Combining N-representability conditions on a budget: 8 electrons in 8 orbitals of the molecule C#CC=CC with its C3–C4 bond stretched to 2.45 Å

The molecule C₅H₆ (SMILES C#CC=CC, with its heavy atoms numbered from the left), with its C3–C4 bond stretched from 1.33 to 2.45 Å. Bond lengths in Å: C1–C2 1.20; C4–C5 1.49. We keep 8 electrons in 8 atom-centred combinations of RHF/6-31G* orbitals, and freeze the other 28. They are 1 = sp(C4→C5), 2 = sp(C5→C4), 3 = sp(C3→C4), 4 = sp(C4→C3), 5 = p(C1), 6 = p(C2), 7 = p(C3), 8 = p(C4).

H = Σ h_pq E_pq + ½ Σ (pq|rs)(E_pq E_rs − δ_qr E_ps), where E_pq = a_p†a_q + b_p†b_q, and a and b annihilate up and down electrons. Our bounds are for this finite model, defined by these rounded integrals, with h_pq = h_qp, (pq|rs) = (qp|rs) = (rs|pq) and all others zero. Repulsion integrals under 3 were replaced by their mean field. All energies are in millihartree.
h11 = −2750, h22 = −2191, h33 = −2447, h44 = −2655, h55 = −1514, h66 = −1893, h77 = −2193, h88 = −2463, h12 = −498, h13 = 7, h14 = −111, h23 = −3, h24 = 20, h34 = −81, h56 = −175, h57 = 20, h58 = −9, h67 = −118, h68 = 2, h78 = 16
(11|11) = 824, (11|22) = 507, (11|33) = 246, (11|44) = 577, (11|55) = 112, (11|66) = 143, (11|77) = 205, (11|88) = 580, (22|22) = 790, (22|33) = 187, (22|44) = 347, (22|55) = 96, (22|66) = 118, (22|77) = 168, (22|88) = 363, (33|33) = 645, (33|44) = 314, (33|55) = 184, (33|66) = 293, (33|77) = 527, (33|88) = 252, (44|44) = 635, (44|55) = 131, (44|66) = 176, (44|77) = 252, (44|88) = 521, (55|55) = 620, (55|66) = 359, (55|77) = 188, (55|88) = 118, (66|66) = 651, (66|77) = 316, (66|88) = 152, (77|77) = 576, (77|88) = 212, (88|88) = 560
(12|12) = 15, (14|14) = 57, (18|18) = 69, (24|24) = 6, (28|28) = 3, (34|34) = 8, (37|37) = 54, (48|48) = 41, (56|56) = 7, (67|67) = 4
(11|12) = 27, (11|14) = −6, (11|23) = −3, (11|24) = −4, (11|34) = −25, (11|57) = −3, (11|58) = 6, (11|78) = −15, (22|12) = 15, (22|13) = 3, (22|14) = −12, (22|23) = −8, (22|24) = −30, (22|34) = −11, (22|57) = −4, (22|78) = −5, (33|13) = −7, (33|14) = 16, (33|24) = 10, (33|34) = −4, (33|56) = −6, (33|57) = 7, (33|67) = −9, (33|78) = −11, (44|14) = 22, (44|24) = 19, (44|34) = −11, (44|58) = 5, (44|78) = −10, (55|34) = −3, (55|56) = −7, (55|57) = 7, (55|58) = 6, (55|67) = −8, (55|68) = −3, (66|13) = −4, (66|14) = 3, (66|24) = 3, (66|34) = −3, (66|56) = −8, (66|57) = 3, (66|67) = −10, (66|78) = −3, (77|13) = −5, (77|14) = 12, (77|24) = 6, (77|34) = −9, (77|56) = −7, (77|57) = 8, (77|67) = −5, (77|68) = 3, (77|78) = −14, (88|12) = 6, (88|24) = 10, (88|34) = −13, (88|58) = 5, (88|78) = −12
(12|24) = −3, (13|14) = −7, (17|18) = −3, (18|27) = 3, (18|28) = 6, (18|37) = 3, (18|48) = 20, (28|48) = 3, (34|78) = 3, (36|37) = −4, (37|48) = 7

What is the best lower bound on the energy E of the lowest singlet that we can find, if the conditions that we add to P, Q and G may cost 5000 in all? The variational 2-RDM (two-electron reduced density matrix) lower bound, or bootstrap, is a semidefinite program. Its unknowns are the one- and two-body moments (expectation values), and it minimizes ⟨H⟩ under conditions that the true state meets. The moments that it finds, the minimizer, need not be those of any state. They can be taken real, and averaged over spin rotations and the changes of orbitals' signs that leave H unchanged. We start with the sum rules ⟨N⟩ = 8, ⟨E_pq N⟩ = 8⟨E_pq⟩ and ⟨S²⟩ = 0, and with ⟨O†O⟩ ≥ 0 for every O that removes two electrons (the P condition), adds two (Q) or moves one (G).

For orbital 1, say, α1 = a1†a1, β1 = b1†b1, α1′ = 1 − α1, n1 = E11, m1 = 2 − n1, q1 = n1 − 1, S1 is its spin, and s1 projects on single occupation. A configuration lists the number of electrons in each orbital. The upper bound comes from a trial state, here the lowest singlet eigenvector, at −11922.594. Its main configurations, with their weights rounded down, are 11111111 23.4%, 20111111 8.7%, 02111111 8.1%, 11110211 5.6%, 11112011 5.1%, 11201111 5.1%. Numbers are computed in floating point unless they are called proved. Proved bounds are rounded outwards. Unproved energies and gains can be off by 1 in their last digit, as we round them so that they add up. Working uses the printed numbers, an expectation value given without working uses the unrounded moments, and a 0 may be a small number rounded.

P, Q and G give −11938.796, which leaves a gap of 16.202. We show a few of the moments, rounded, in units of 10⁻⁴. We mostly pick ones that differ a lot from the trial state's, or that a test below depends on.
moment | meaning | trial state | minimizer
q6q7 | excess electrons in p(C2) times excess electrons in p(C3) | −879 | −931
q7q8 | excess electrons in p(C3) times excess electrons in p(C4) | −697 | −851
S2·S8 | spin correlation of sp(C5→C4) and p(C4) | −299 | −498
S3·S4 | spin correlation of sp(C3→C4) and sp(C4→C3) | −4965 | −5101
S5·S8 | spin correlation of p(C1) and p(C4) | −1876 | −2185
S6·S7 | spin correlation of p(C2) and p(C3) | −1390 | −1726
E76 | an electron from p(C2) to p(C3) | 4147 | 4379
Against the trial state, the minimizer changes the terms of H that move no electrons by −14.61. Among the others, it saves most on moving an electron from p(C2) to p(C3) (−6.80).

Erdahl's T1 condition is ⟨O†O + OO†⟩ ≥ 0 for any sum O of products of three annihilators. The three-body terms cancel. T2 is like T1, but for products of a creator followed by two annihilators. The negative eigenvalues of the whole T1 matrix, over spin orbitals, add up to −6328 in those units, with most weight on products of the orbitals 348 (7%), 567 (5%), 347 (5%) and 346 (4%). Those of T2 add up to −28662, led by 7†34 (2%), 8†34 (2%), 4†34 (2%) and 3†34 (2%).

To find the numbered tests, we scan thousands of simple inequalities at the minimizer, and pick a few that it breaks, favouring short ones with a large estimated gain.

(1) An odd number of electrons in p(C1), p(C2) and p(C3) leaves a net spin. With Y = q5 + q6 + q7 and T = S5 + S6 + S7, Y + 2Tz is odd, so its square is at least 1, and averaging over rotations gives 3Y² + 4T² ≥ 3.
⟨Y²⟩ = ⟨3 − s5 − s6 − s7 + 2 q5q6 + 2 q5q7 + 2 q6q7⟩ = 30000 − 6941 − 6499 − 8004 + 2(−2648) + 2(−234) + 2(−931) = 930
⟨T²⟩ = ⟨¾ s5 + ¾ s6 + ¾ s7 + 2 S5·S6 + 2 S5·S7 + 2 S6·S7⟩ = ¾(6941) + ¾(6499) + ¾(8004) + 2(−4088) + 2(1022) + 2(−1726) = 6499
⟨3Y² + 4T² − 3⟩ = 3(930) + 4(6499) − 30000 = −1214, which is impossible. The trial state gives 35.

(2) W = 8 S3·S4 + 3 S4·S7 vanishes unless sp(C4→C3) has an unpaired electron. If only orbital 3 has one too, W ≥ −6, and if only 7 has, W ≥ −9/4. If both have, W is 11/4 in the quartet and −25/4 or ¾ in the doublets. So W ≥ −(25/4) s4.
⟨(25/4) s4 + 8 S3·S4 + 3 S4·S7⟩ = (25/4)(7088) + 8(−5101) + 3(−1306) = −426, which is impossible. The trial state gives 1049.

(3) This tests the amplitude for moving an electron from p(C1) to p(C3) with the T2 operators u = b8†a5a6, v = b6†a5a6 and w = b8†a6a7, writing (u,v) for ⟨u†v + vu†⟩.
(u,u) = ⟨α5α6β8′ + α5′α6′β8⟩ = ⟨¼ + ¼ q5q6 − ¼ q5q8 − ¼ q6q8 + ⅓ S5·S6 + ⅓ S5·S8 + ⅓ S6·S8⟩ = 2500 + ¼(−2648) − ¼(−184) − ¼(87) + ⅓(−4088) + ⅓(−2185) + ⅓(763) ≈ 25.6
(v,v) = ⟨α5α6β6′ + α5′α6′β6⟩ = ⟨½ s6 + ⅔ S5·S6⟩ = ½(6499) + ⅔(−4088) ≈ 524
(w,w) = ⟨α6α7β8′ + α6′α7′β8⟩ = ⟨¼ + ¼ q6q7 − ¼ q6q8 − ¼ q7q8 + ⅓ S6·S7 + ⅓ S6·S8 + ⅓ S7·S8⟩ = 2500 + ¼(−931) − ¼(87) − ¼(−851) + ⅓(−1726) + ⅓(763) + ⅓(−4952) ≈ 487
(u,v) = ⟨b8†b6 − b8†b6α5 − b8†b6α6⟩ = ⟨−⅓ E86 + ½ E86m6 − ⅓ E86q5 − ⅙ E56E85⟩ = −⅓(−33) + ½(−101) − ⅓(634) − ⅙(−2400) ≈ 149
(u,w) = ⟨−a7†a5α6 + a7†a5β8⟩ = ⟨⅙ E75 − ⅙ E75q6 + ⅓ E75q8 + ⅙ E65E76 + ⅙ E85E78⟩ = ⅙(−99) − ⅙(−1473) + ⅓(299) + ⅙(3547) + ⅙(−4338) ≈ 197
(v,w) = ⟨a5†b8†b6a7⟩ = ⟨⅙ E56E87 + ⅓ E86E57⟩ = ⅙(3648) + ⅓(−1634) ≈ 63
For O = 4u − v − w, (O,O) = 16(25.6) + 524 + 487 − 8(149) − 8(197) + 2(63) ≈ −1221, which is impossible. The trial state gives 359.

(4) X = −q5 − q6 − q7 − q8, or 4 less the electrons in p(C1), p(C2), p(C3) and p(C4), takes integer values, so X² ≥ X.
⟨X⟩ = ⟨−q5 − q6 − q7 − q8⟩ = −(−80) − 108 − 43 − (−200) = 129
⟨X²⟩ = ⟨4 − s5 − s6 − s7 − s8 + 2 q5q6 + 2 q5q7 + 2 q5q8 + 2 q6q7 + 2 q6q8 + 2 q7q8⟩ = 40000 − 6941 − 6499 − 8004 − 8999 + 2(−2648) + 2(−234) + 2(−184) + 2(−931) + 2(87) + 2(−851) = 35
⟨½X(X − 1)⟩ = ½(35) − ½(129) = −47, which is impossible. The trial state gives 17.1.

T2′ extends T2 by letting each of its two squares add its own single annihilators, on any of the same orbitals, to O. Three sets in braces give the orbitals for each of O's three factors. Doublet or quartet limits O to that spin. We can ask that a few orbitals have a positive reduced density matrix, with only the electron numbers and spins that the other orbitals can complete. Its higher moments are new unknowns, shared with any other condition on those orbitals.
A condition's cost is its number of Lagrange multipliers: one for an equation or inequality, and r(r + 1)/2 for each spin block with r rows, which makes 6304 for P, Q and G. Its least eigenvalue is that of its matrix at the current minimizer, in the moments' units, with a row for each distinct product of operators. Its gain is the rise in the bound when we add it and solve again. A density matrix has a row for each allowed state. Higher moments are chosen to make the least eigenvalue as large as possible, even where kept conditions share them.
These are the candidates, each tried on its own. Some come from the tests. The others are of types drawn at random, with any orbitals picked from many choices for a large estimated gain, at this minimizer or at the one with another candidate added.
condition | cost | least eigenvalue | gain
(a) T2 on {6,8}†{6}{5,7} | 46 | −72 | 0.376
(b) (1) for every choice of orbitals | 56 | – | 0.918
(c) density matrix of {1,2,4,8} | 945 | −1.1 | 3.891
(d) density matrix of {1,2,3,4} | 945 | −1.5 | 3.141
(e) T2′ on {1,2,4,8}†{1,8}{1,2,4} | 1588 | −54 | 2.458
(f) quartet T1 | 1596 | −90 | 2.674
(g) T1 on {3,4,5,8}{3,5,6,8}{3,5,7,8} | 1750 | −139 | 3.239
(h) doublet T1 on {1,3,4}{2,3,7,8}{1,2,3,4,6,7} | 3240 | −120 | 4.505

Do the gains add? We try some pairs.
conditions | cost | sum of their gains | gain together
(a) and (d) | 991 | 3.517 | 3.569
(a) and (e) | 1634 | 2.834 | 2.793
(a) and (h) | 3286 | 4.881 | 4.805
(b) and (c) | 1001 | 4.809 | 4.607
(b) and (h) | 3296 | 5.423 | 5.678
(c) and (d) | 1890 | 7.032 | 4.522
(c) and (e) | 2533 | 6.349 | 3.891
(c) and (f) | 2541 | 6.565 | 5.518
(d) and (e) | 2533 | 5.599 | 3.633
(d) and (g) | 2695 | 6.380 | 6.547
(e) and (f) | 3184 | 5.132 | 4.427
(f) and (h) | 4836 | 7.179 | 6.417
Of these pairs, (c) and (d) overlap most, by 2.510. (b) and (h) help each other most, by 0.255.

These are all the combinations that fit the budget and leave no room for another candidate.
conditions | cost | sum of their gains | gain together
(a), (b), (c), (d) and (e) | 3580 | 10.784 | 5.674
(a), (b), (c), (d) and (f) | 3588 | 11.000 | 6.304
(a), (b), (c), (d) and (g) | 3742 | 11.565 | 8.210
(a), (b), (c), (e) and (f) | 4231 | 10.317 | 5.655
(a), (b), (c), (e) and (g) | 4385 | 10.882 | 7.300
(a), (b), (c), (f) and (g) | 4393 | 11.098 | 7.526
(a), (b), (c) and (h) | 4287 | 9.690 | 7.208
(a), (b), (d), (e) and (f) | 4231 | 9.567 | 5.584
(a), (b), (d), (e) and (g) | 4385 | 10.132 | 7.133
(a), (b), (d), (f) and (g) | 4393 | 10.348 | 6.778
(a), (b), (d) and (h) | 4287 | 8.940 | 6.529
(a), (b), (e) and (h) | 4930 | 8.257 | 6.553
(a), (b), (f) and (h) | 4938 | 8.473 | 6.517
(a), (e), (f) and (g) | 4980 | 8.747 | 6.290
(b), (e), (f) and (g) | 4990 | 9.289 | 6.289
(g) and (h) | 4990 | 7.744 | 7.075
We keep (a), (b), (c), (d) and (g). Adding up the separate gains would have made the same choice.

The gap is now 7.992. What is still wrong with the minimizer?
moment | meaning | trial state | minimizer
S3·S8 | spin correlation of sp(C3→C4) and p(C4) | −1590 | −1319
S4·S5 | spin correlation of sp(C4→C3) and p(C1) | −419 | −307
S6·S7 | spin correlation of p(C2) and p(C3) | −1390 | −1556
E76 | an electron from p(C2) to p(C3) | 4147 | 4272
E87 | an electron from p(C3) to p(C4) | 4530 | 4790
Against the trial state, the minimizer changes the terms of H that move no electrons by −4.48. Among the others, it saves most on moving an electron from p(C2) to p(C3) (−3.71), then an electron from p(C3) to p(C4) (−2.15), then an electron from sp(C4→C5) to sp(C4→C3) (−1.24).

The negative eigenvalues of T1 add up to −2958, led by 348 (5%), 347 (3%), 477 (3%) and 568 (3%). Those of T2 add up to −14242, led by 7†34 (2%), 8†34 (2%), 8†78 (1%) and 7†38 (1%).

Leaving out each addition in turn would lose 0.006, 0.000, 1.640, 0.910 and 2.536. So (1) for every choice of orbitals could now be dropped. For comparison, P, Q and G would leave 5.055 with all of T1 at a cost of 15792, or 1.403 with all of T2′ at a cost of 164856.

For the conditions that we kept, the Lagrange multipliers write H as a constant plus terms with nonnegative expectation values (a sum-of-squares certificate, too long to print). Rounding them and the trial state, checking in exact arithmetic and rounding the result outwards proves −11930.587 ≤ E ≤ −11922.594.
Evaluating the certificate in the trial state shows where the remaining gap is, rounded so as to add up: 0.834 in P, 0.991 in Q, 4.035 in G, 0.020 in T2 on {6,8}†{6}{5,7}, 0.117 in the density matrix of {1,2,4,8}, 0.188 in the density matrix of {1,2,3,4} and 1.807 in T1 on {3,4,5,8}{3,5,6,8}{3,5,7,8}. The other condition has under 0.001.